Random pinning in a harmonic triangular tube: the zero-point energy

Atoms of mass 1 on the infinite triangular tube (three legs, joined by a triangle of rungs at every step) have one displacement x each. A site has 2 leg bonds and 2 rung bonds. A bond costs ½K(x_i − x_j)², with K = 1 (leg) and 2 (rung), and each site has a tether ½x². Independently, with probability 1/2, each tether is removed.
Bound the quantum ground-state energy per atom, e, with ħ = 1.

Bounds and ranges, including those in percent, are rounded outwards (lower ends down, upper ends up). Gaps and other percentages come from the printed bounds.

Let ξ = 1 or 0 be the factor on a tether's stiffness, so that ξ_k = ⟨ξᵏ⟩ = 1/2 for every k ≥ 1. With D the force-constant matrix in mass-weighted coordinates, e = ½ tr √D per atom. This is 1.276478 to 1.276479 if every ξ = 1, and 1.151252 to 1.151291 if every ξ = 0. It is jointly concave in the ξ's and, as a trace norm, jointly convex in their square roots. By Jensen's inequality, the uniform crystal with ξ = 1/2 gives e ≤ 1.2191, and that with ξ = 1/4 = ⟨√ξ⟩² gives e ≥ 1.1876. Raising one ξ lowers D^(−1/2), and with it the slope of e in any other, so e is also concave in the probability. Two pure domains thus give e ≥ 1/2 × 1.276478 + 1/2 × 1.151252 ≥ 1.2138.

At most μ₀ = 1 mode per atom can have ω > 0. The moments μ_k = tr Dᵏ per atom are sums over closed walks on the atoms. Staying has the weight (6 + ξ)/m, and stepping along a bond −K/m. Using one tether j times brings a factor ξ_j:
μ₁ = 6 + ξ₁ = 13/2
μ₂ = 46 + 12ξ₁ + ξ₂ = 105/2
μ₃ = 380 + 138ξ₁ + 18ξ₂ + ξ₃ = 917/2
μ₄ = 3270 + 1520ξ₁ + 256ξ₂ + 20ξ₁² + 24ξ₃ + ξ₄ = 8351/2

Now 2e sums ω over the modes, and μ_k sums ω²ᵏ. By Hölder's inequality, e ≤ ½√(μ₀μ₁) ≤ 1.2748 and e ≥ ½√(μ₁³/μ₂) ≥ 1.1435. Polynomials that are nonnegative for ω ≥ 0 and have no odd power beyond ω, summed over the modes, do better:
(ω − 1.5)²(ω − 3)²(ω² + 9ω + 24.75) = ω⁶ − 27ω⁴ + 379.6875ω² − 820.125ω + 501.1875 ≥ 0, so 1640.25e ≤ 501.1875μ₀ + 379.6875μ₁ − 27μ₂ + μ₃, or e ≤ 1.2256.
ω(ω − 2)²(ω − 3)²(31ω³ + 310ω² + 1111ω + 1500) = 31ω⁸ − 842ω⁶ + 8623ω⁴ − 50004ω² + 54000ω ≥ 0, so 108000e ≥ 50004μ₁ − 8623μ₂ + 842μ₃ − 31μ₄, or e ≥ 1.1938.

Such polynomials with n double roots need the moments up to μ_2n, and the best roots are Gauss nodes. The moments are exact, from an expansion in the fluctuations of ξ with the listed number of terms.
n | μ_2n/μ_(2n−1) | terms | e ≥ | e ≤ | gap/upper bound | seconds from n − 1 to n
2 | 9.11 | 20 | 1.1948 | 1.2255 | 2.5% | 0.002
3 | 9.55 | 58 | 1.2085 | 1.2192 | 0.88% | 0.002
4 | 9.82 | 158 | 1.2132 | 1.2177 | 0.37% | 0.003
5 | 10.0 | 409 | 1.21542 | 1.21728 | 0.15% | 0.003
6 | 10.1 | 1025 | 1.21625 | 1.21713 | 0.072% | 0.006
8 | 10.3 | 5948 | 1.216862 | 1.217063 | 0.017% | 0.03
10 | 10.4 | 32347 | 1.216999 | 1.217052 | 0.0044% | 0.2
12 | 10.4 | 168426 | 1.217034 | 1.217050 | 0.0013% | 1
13 | 10.5 | 379986 | 1.217041 | 1.217049 | 0.00066% | 3
In all, 1.217041 ≤ e ≤ 1.217049.

The random mixture lies 0.259% to 0.263% above two pure domains. At other probabilities, with n = 14:
probability | μ₁ | μ₂ | e ≥ | e ≤ | excess over domains
0.1 | 6.9 | 57.7 | 1.264829 | 1.264830 | 0.068% to 0.070%
0.25 | 6.75 | 55.75 | 1.247159 | 1.247160 | 0.158% to 0.160%
0.75 | 6.25 | 49.25 | 1.185653 | 1.185708 | 0.259% to 0.267%
0.9 | 6.1 | 47.3 | 1.165565 | 1.165833 | 0.15% to 0.18%